Lowest level of a quantum-well structure with 100 meV barriers

In this cross-section the outer rectangles reach to infinity. The inner columns are 8, 5 and 6 nm wide, and the inner rows, from the top, 3 and 6 nm high.

  1    2   [3]   4    5
  6   [7]  [8]   9   10
 11  [12] [13] [14]  15
 16   17   18   19   20

Brackets mark the well material, with V = 0 and effective mass m = 0.06. Elsewhere V = 100 meV and m = 0.067. Bound the lowest level E of −∇·c∇ + V in the plane, where c = (38.1/m) meV·nm², and its binding energy below the continuum of the quantum wells. Where is the coarse lower bound's slack?

Bounds, including those on the binding energy, are rounded outwards (lower ones down, upper ones up). Gaps and binding energies come from the printed bounds.

In meV and nm, c = 635.0 in the well and 568.7 outside. Motion along any one column or row costs at least that line's one-dimensional lowest level ε.

line | well widths | ε ≥
column 1, 6, 11, 16 | no well | 100
column 2, 7, 12, 17 | 9 nm | 29.5
column 3, 8, 13, 18 | unbounded | 0
column 4, 9, 14, 19 | 6 nm | 45.4
column 5, 10, 15, 20 | no well | 100
row 1, 2, 3, 4, 5 | 5 nm | 53.3
row 6, 7, 8, 9, 10 | 13 nm | 18.3
row 11, 12, 13, 14, 15 | 19 nm | 10.5
row 16, 17, 18, 19, 20 | no well | 100

The outermost lines put the continuum's edge between 53.3366 and 53.3367. With ε as the potential along the other axis, and the smaller c throughout, the adiabatic bound is E ≥ 28.4 by columns and 35.2 by rows. Hard walls around a 13×9 nm rectangle give E ≤ 635.0×250π²/13689 ≤ 114.5, too high to show binding.

Hersch's method gives each shared border its own number p, and adds p∫ψ² over that border to the energy on one side and −p∫ψ² on the other, which changes nothing in total. Each rectangle then separates into intervals with these Robin coefficients at their ends (c∂ψ/∂n + pψ = 0), and E is at least the lowest rectangle's level. The table gives each interval's two coefficients and its ground state, with rounded constants and coordinates measured within the rectangle, and adds up the exact levels, each rounded down.

rectangle | x ends: ground state | y ends: ground state | level ≥
1 | (open, −126): exp(0.222x) | (−138, open): exp(−0.243y) | 100 − 28.0 − 33.5 = 38.5
2 | (126, −112): sinh(0.196x + 1.4) | (−150, open): exp(−0.264y) | 100 − 21.9 − 39.6 = 38.5
3 | (112, 176): cos(0.273x − 0.57) | (−76, open): exp(−0.120y) | 47.3 − 9.1 = 38.2
4 | (−176, 164): cosh(0.310(6−x) + 1.7) | (−62, open): exp(−0.109y) | 100 − 54.7 − 6.8 = 38.5
5 | (−164, open): exp(−0.288x) | (−88, open): exp(−0.155y) | 100 − 47.3 − 13.7 = 39.0
6 | (open, −220): exp(0.387x) | (−30, 138): cos(0.206y + 0.25) | 100 − 85.2 + 24.0 = 38.8
7 | (220, −22): sin(0.120x + 0.33) | (−26, 150): cos(0.215y + 0.19) | 9.0 + 29.3 = 38.3
8 | (22, 142): cos(0.202x − 0.17) | (−26, 76): cos(0.141y + 0.28) | 25.7 + 12.5 = 38.2
9 | (−142, 162): sinh(0.248(6−x) + 1.3) | (−102, 62): cosh(0.215(3−y) + 0.56) | 100 − 35.0 − 26.3 = 38.7
10 | (−162, open): exp(−0.285x) | (−90, 88): cosh(0.160(3−y) + 2.0) | 100 − 46.2 − 14.7 = 39.1
11 | (open, −216): exp(0.380x) | (126, 30): cos(0.189y − 0.86) | 100 − 82.1 + 20.3 = 38.2
12 | (216, −4): sin(0.142x + 0.39) | (200, 26): sin(0.201y + 0.57) | 12.7 + 25.5 = 38.2
13 | (4, 72): cos(0.143x − 0.044) | (200, 26): sin(0.201y + 0.57) | 12.9 + 25.5 = 38.4
14 | (−72, 226): sin(0.00663(6−x) + 0.019) | (194, 102): cos(0.246y − 0.89) | 0.02 + 38.2 = 38.22
15 | (−226, open): exp(−0.397x) | (114, 90): cos(0.224y − 0.73) | 100 − 89.9 + 28.5 = 38.6
16 | (open, −138): exp(0.243x) | (open, −126): exp(0.222y) | 100 − 33.5 − 28.0 = 38.5
17 | (138, −6): sin(0.126x + 0.48) | (open, −200): exp(0.352y) | 100 + 9.0 − 70.4 = 38.6
18 | (6, 42): cos(0.124x − 0.085) | (open, −200): exp(0.352y) | 100 + 8.7 − 70.4 = 38.3
19 | (−42, 148): sin(0.0926(6−x) + 0.34) | (open, −194): exp(0.341y) | 100 + 4.8 − 66.2 = 38.6
20 | (−148, open): exp(−0.260x) | (open, −114): exp(0.200y) | 100 − 38.6 − 22.9 = 38.5

Hence E ≥ 38.2, set by rectangles 3, 8, 11 and 12. Subdividing tightens this. Each row below uses the optimal p on its grid for the lower bound, and Rayleigh–Ritz with piecewise biquadratic functions for the upper one. Those end in exponential tails.

parts per inner side | per open side | numbers p | lower | upper | gap/binding | time
1 | 1 | 31 | 38.42 | 39.55 | 7.8% | 8 ms
2 | 2 | 142 | 38.71 | 38.99 | 1.9% | 30 ms
4 | 4 | 604 | 38.814 | 38.857 | 0.30% | 70 ms
8 | 8 | 2488 | 38.8395 | 38.8494 | 0.068% | 0.3 s
16 | 17 | 10676 | 38.8463 | 38.8488 | 0.017% | 1.7 s

It binds by 14.4878 to 14.4904 meV (the table divides by the first), where the adiabatic bound allows 18.2 and the certificate 15.2.

With undivided rectangles, the best p makes all 20 levels equal, and their Lagrange multipliers act as probabilities. On the best trial state the 20 inequalities have a total slack of 38.8488 − 38.42 ≈ 0.43. The shares, uncertified, are:

rectangle | multiplier | trial probability | slack
12 | 23.5% | 23.7% | 2.2%
13 | 20.1% | 20.9% | 5.1%
7 | 11.3% | 11.0% | 6.7%
8 | 10.5% | 10.7% | 4.5%
3 | 11.0% | 9.6% | 16.7%
14 | 8.0% | 8.1% | 8.6%
2 | 4.4% | 4.6% | 41.2%
9 | 2.1% | 2.3% | 6.5%
17 | 2.1% | 2.2% | 0.7%
18 | 1.8% | 1.9% | 0.1%
4 | 2.0% | 1.9% | 2.3%
19 | 0.9% | 0.9% | 0.6%
11 | 0.9% | 0.9% | 0.4%
1 | 0.2% | 0.2% | 1.5%
16 | 0.2% | 0.1% | 1.1%
20 | 0.1% | 0.1% | 0.6%
the other four together | 0.9% | 0.9% | 1.2%